A Bose mixture of 2 + 3 particles with masses 1 and 1

In the 3D continuum (ħ = 1), 2 bosons A of mass 1 and 3 bosons B of mass 1 attract through −g/r, with g = 1 for AA, 2 for BB and 3 for AB. Bound the lowest energy E at zero total momentum.

Final and intermediate bounds are rounded outwards (lower ones down, upper ones up). Gaps come from the printed bounds.

1. Sharing the kinetic energy. Give like pairs k = (pᵢ − pⱼ)/2, and unlike ones, with i in A, k = xpᵢ − ypⱼ, where x + y = 1. Each k is conjugate to its pair's separation, so if the kinetic energy is Σ ak², H is a sum of hydrogen atoms, each at least −g²/(4a). Let S and S′ be each species' sum of p², and ±Q its total momentum. Then Σ k² is (2S − Q²)/4 over AA, (3S′ − Q²)/4 over BB, and 3x²S + 2y²S′ + 2xyQ² over AB. Matching the kinetic energy fixes the three a. The best x below comes from a scan.
x = 1/2: 0.4(2S − Q²)/4 + 0.4(3S′ − Q²)/4 + 0.4(3S/4 + S′/2 + Q²/2) = S/2 + S′/2,
so E ≥ −(1²/0.4 + 3·2²/0.4 + 6·3²/0.4)/4 = −335/8 ≥ −41.88.

2. Local energy. For ψ > 0, E is at least the least Hψ/ψ (Barta). Take a product of e^(−cr) over pairs, with c = μg and μ the reduced mass. Every 1/r cancels, each pair leaves −c²/(2μ), and each angle leaves −w cos θ, with w the product of the corner's two c over its mass. Maximize each triangle's three angles together. With unit vectors eᵢ along the opposite sides, taken round the triangle, Σ wᵢ cos θᵢ = w₁w₂w₃(Σ 1/wᵢ² − |Σ eᵢ/wᵢ|²)/2. Drop the square, unless one 1/w outweighs the other two: then the maximum is on a line, the two larger w less the smallest. Here c = 1/2 for AA, 1 for BB and 3/2 for AB, and the pairs leave −1/4 − 3 − 6·(9/4) = −67/4.
Three triangles AAB: w = 3/4, 3/4, 9/4 give at most ((9/4)·(3/4)/(3/4) + (9/4)·(3/4)/(3/4) + (3/4)·(3/4)/(9/4))/2 = 2.375
Six triangles ABB: w = 9/4, 3/2, 3/2 give at most ((9/4)·(3/2)/(3/2) + (9/4)·(3/2)/(3/2) + (3/2)·(3/2)/(9/4))/2 = 2.75
One triangle BBB: w = 1, 1, 1 give at most 3·1/2 = 1.5
So E ≥ −67/4 − 3·2.375 − 6·2.75 − 1.5 = −335/8 ≥ −41.88.

3. Product states. Any state bounds E from above, by −V²/(4T) after the best dilation, where V is its attraction and T its kinetic energy less the centre of mass's. N particles of mass m add N(1/m − 1/5)⟨p²⟩/2 to T. Clouds from e^(−ar) and e^(−br) have ⟨1/r₁₂⟩ = ab(a² + 3ab + b²)/(a + b)³, which is 5a/8 at a = b. For e^(−ar²/2) and e^(−br²/2) it's 2√(ab/(π(a + b))). T is 0.8 of an A's ⟨p²⟩ plus 1.2 of a B's.
With A in e^(−r) and B in e^(−r), T = 0.8 + 1.2 = 2 and V = 5·1/8 + 6·5·1/8 + 18·5·1/8 = 15.625. So E ≤ −15.625²/(4·2) = −15625/512 ≤ −30.51.
With A in e^(−r²/2) and B in e^(−r²/2), T = 1.5·(0.8 + 1.2) = 3 and V = (2/√π)(√(1/2) + 6·√(1/2) + 18·√(1/2)) ≥ 19.947. So E ≤ −19.947²/(4·3) ≤ −33.15.

Result: −41.88 ≤ E ≤ −33.15. Relative to the trial state's total binding, 33.15, the gaps are 26.3% (shared kinetic energy at x = 1/2) and 26.3% (local energy). Alone, each species' energy is at least −N²(N − 1)mg²/16 (Hall–Post), or −1/4 − 9/2 in all, so mixing gains at least 28.4.

Second case. 2 bosons A of mass 1 and 3 bosons B of mass 1 attract through −g/r, with g = 2 for AA, 1 for BB and 1 for AB.

1. Sharing the kinetic energy.
x = 1/2: 0.4(2S − Q²)/4 + 0.4(3S′ − Q²)/4 + 0.4(3S/4 + S′/2 + Q²/2) = S/2 + S′/2,
so E ≥ −(2²/0.4 + 3·1²/0.4 + 6·1²/0.4)/4 = −8.125.
x = 0.45: (1186/2401)(2S − Q²)/4 + (794/2401)(3S′ − Q²)/4 + (1000/2401)(0.6075S + 0.605S′ + 0.495Q²) = S/2 + S′/2,
so E ≥ −(2²/(1186/2401) + 3·1²/(794/2401) + 6·1²/(1000/2401))/4 ≥ −7.894.

2. Local energy. Here c = 1 for AA, 1/2 for BB and 1/2 for AB, and the pairs leave −1 − 3·(1/4) − 6·(1/4) = −13/4.
Three triangles AAB: w = 1/2, 1/2, 1/4 give at most 1/2 + 1/2 − 1/4 = 0.75
Six triangles ABB: w = 1/4, 1/4, 1/4 give at most 3·(1/4)/2 = 0.375
One triangle BBB: w = 1/4, 1/4, 1/4 give at most 3·(1/4)/2 = 0.375
So E ≥ −13/4 − 3·0.75 − 6·0.375 − 0.375 = −8.125.

3. Product states. T is 0.8 of an A's ⟨p²⟩ plus 1.2 of a B's.
With A in e^(−7r) and B in e^(−6r), T = 0.8·49 + 1.2·36 = 82.4 and V = 2·5·7/8 + 3·5·6/8 + 6·7·6·(7² + 3·7·6 + 6²)/13³ ≥ 44.202. So E ≤ −44.202²/(4·82.4) ≤ −5.927.
With A in e^(−3r²) and B in e^(−5r²/2), T = 1.5·(0.8·6 + 1.2·5) = 16.2 and V = (2/√π)(2·√3 + 3·√(5/2) + 6·√(30/11)) ≥ 20.441. So E ≤ −20.441²/(4·16.2) ≤ −6.448.

Result: −7.894 ≤ E ≤ −6.448. Relative to the trial state's total binding, 6.448, the gaps are 26.0% (shared kinetic energy at x = 1/2), 22.4% (shared kinetic energy at x = 0.45) and 26.0% (local energy). Alone, each species' energy is at least −N²(N − 1)mg²/16 (Hall–Post), or −1 − 9/8 in all, so mixing gains at least 4.323.

Third case. 2 bosons A of mass 1 and 3 bosons B of mass 1 attract through −g/r, with g = 3 for AA, 2 for BB and 1 for AB.

1. Sharing the kinetic energy.
x = 1/2: 0.4(2S − Q²)/4 + 0.4(3S′ − Q²)/4 + 0.4(3S/4 + S′/2 + Q²/2) = S/2 + S′/2,
so E ≥ −(3²/0.4 + 3·2²/0.4 + 6·1²/0.4)/4 = −135/8 ≥ −16.88.

2. Local energy. Here c = 3/2 for AA, 1 for BB and 1/2 for AB, and the pairs leave −9/4 − 3 − 6·(1/4) = −27/4.
Three triangles AAB: w = 3/4, 3/4, 1/4 give at most 3/4 + 3/4 − 1/4 = 1.25
Six triangles ABB: w = 1/4, 1/2, 1/2 give at most 1/2 + 1/2 − 1/4 = 0.75
One triangle BBB: w = 1, 1, 1 give at most 3·1/2 = 1.5
So E ≥ −27/4 − 3·1.25 − 6·0.75 − 1.5 = −16.5.

3. Product states. T is 0.8 of an A's ⟨p²⟩ plus 1.2 of a B's.
With A in e^(−r) and B in e^(−r), T = 0.8 + 1.2 = 2 and V = 3·5·1/8 + 6·5·1/8 + 6·5·1/8 = 9.375. So E ≤ −9.375²/(4·2) = −5625/512 ≤ −10.98.
With A in e^(−r²/2) and B in e^(−r²/2), T = 1.5·(0.8 + 1.2) = 3 and V = (2/√π)(3·√(1/2) + 6·√(1/2) + 6·√(1/2)) ≥ 11.968. So E ≤ −11.968²/(4·3) ≤ −11.93.

Result: −16.5 ≤ E ≤ −11.93. Relative to the trial state's total binding, 11.93, the gaps are 41.5% (shared kinetic energy at x = 1/2) and 38.3% (local energy). Alone, each species' energy is at least −N²(N − 1)mg²/16 (Hall–Post), or −9/4 − 9/2 in all, so mixing gains at least 5.18.